The head of the 1 ← 0 band of ⁹Be³¹P

For the ⁴Σ⁻ state of ⁹Be³¹P, with electron spin ignored, let ρ = r/(2.095 Å) > 0 be the scaled bond length and z = 1 − 1/ρ. At rotational quantum number J, in cm⁻¹,

H_J = 0.5502(−d²/dρ² + J(J + 1)/ρ²) + V, V = 158300z² − 167000z³ − 484000z⁴ − 687000z⁵ + 5600000z⁶.

The constant B = 0.5502 belongs to the reduced mass 6.981 u. V was fitted to CCSD(T)/def2-TZVPP energies from 1.77 to 2.63 Å (rms error 9 cm⁻¹ about its unrounded minimum) and made to keep a single well outside that range; the rounded numbers define H_J.

Its eigenvalues are E(v, J), v = 0, 1, …. The R branch has lines R(J) = E(1, J + 1) − E(0, J). Find a J at which they stop rising and turn back, and prove it. All claims are about this model, not about experiment.

Bounds, including derived ones, are rounded outwards (lower ones down, upper ones up). Widths come from the rounded bounds, not all of which are printed.

An uncertified grid solution has rotational constants B₀ = 0.546967 and B₁ = 0.540255. With m = J + 1 the lines are then near 576.03 + 1.087222m − 0.006712m², highest at J ≈ 80.0. The centrifugal term −4Dm³, with D = 0.5502²/158300 = 1.91×10⁻⁶, moves this to 71.1, and the grid's own lines peak at J = 66. A proof needs opposite signs for

R(66) − R(65) = E(1, 67) − E(1, 66) − E(0, 66) + E(0, 65),
R(67) − R(66) = E(1, 68) − E(1, 67) − E(0, 67) + E(0, 66).

Upper bounds alone decide neither. Sharp lower bounds up to v = 1 need a rough one on v = 2. Sturm's theorem gives V ≥ 86500(z + 0.008)² − 13 on z < 1. This Kratzer potential has the exact levels 86500·1.008²·(1 − g/n²) − 13, with g = 86500/0.5502 = 157215.558 and n = v + ½ + √(g + (J + ½)²). Hence E(2, 65) ≥ 3376.2 (n = 404.377852), E(2, 66) ≥ 3444.8 (n = 404.542048), E(2, 67) ≥ 3514.3 (n = 404.708662) and E(2, 68) ≥ 3584.8 (n = 404.877693).

At J = 67, the 2 functions ρ^(512 + k) exp(−500ρ), k = 0, 1, have Ritz values θ = 2744.60, 3289.04, rounded up. The residuals (H − θᵢ)φᵢ of the Ritz vectors have the Gram matrix

G ≈ [229.9, −100.4; −100.4, 857.4].

The distances to 3514.3 are d = 769.7, 225.3. Lehmann's lower bounds are the eigenvalues of the matrix form of Temple's formula,

θᵢδᵢⱼ − Gᵢⱼ/√(dᵢdⱼ) ≈ [2744.30, 0.24; 0.24, 3285.23],

namely E(0, 67) ≥ 2744.29 and E(1, 67) ≥ 3285.23.

The table's first two rows take their upper bounds from ρ^512 to ρ^513, times exp(−500ρ), and each later row adds one power at either end. Widths of enclosures are relative to 2B = 1.1004, the spacing of lines near the band's origin. Bounds that are not printed are kept to 7 decimals. Lehmann's times leave out optimizing the Kratzer potential and the exponents.

lower bounds | width of E(0, 67) | width of E(1, 67) | R(66) − R(65) | R(67) − R(66) | time
Kratzer | 6380% | 17500% | [−263, 264] | [−263, 264] | 200 ms
Lehmann, 2 functions | 28% | 346% | [−4.2, 4.1] | [−4.4, 4.3] | 20 ms
Lehmann, 4 functions | 0.050% | 317% | [−3.5, 3.6] | [−3.6, 3.5] | 20 ms
Lehmann, 6 functions | 0.021% | 0.65% | [−0.003, 0.013] | [−0.024, −0.008] | 30 ms
Lehmann, 8 functions | 2.7×10⁻⁵% | 0.17% | [0.0033, 0.0069] | [−0.0178, −0.0137] | 30 ms
Lehmann, 10 functions | 1.8×10⁻⁵% | 0.0014% | [0.005166, 0.005196] | [−0.015691, −0.015654] | 40 ms
Lehmann, 12 functions | 9.1×10⁻⁶% | 0.00014% | [0.0051806, 0.0051835] | [−0.0156729, −0.0156695] | 50 ms

Both signs are first decided with 8 functions. The last row gives

J | E(0, J) | E(1, J + 1) | R(J)
65 | [2603.5583244, 2603.5583245] | [3218.5358459, 3218.5358471] | [614.9775214, 614.9775227]
66 | [2673.5136001, 2673.5136002] | [3288.4963035, 3288.4963050] | [614.9827033, 614.9827049]
67 | [2744.4587324, 2744.4587325] | [3359.4257645, 3359.4257662] | [614.9670320, 614.9670338]

So the R branch of ⁹Be³¹P turns back at J = 66, about 39.0 cm⁻¹ above the band's origin. The rigid estimate 80.0 is 14 lines too late, and the corrected one, 71.1, is 5 lines too late.

Gaps and ratios use the printed bounds unless stated. Intermediate decimals and uncertified values are each rounded from full precision.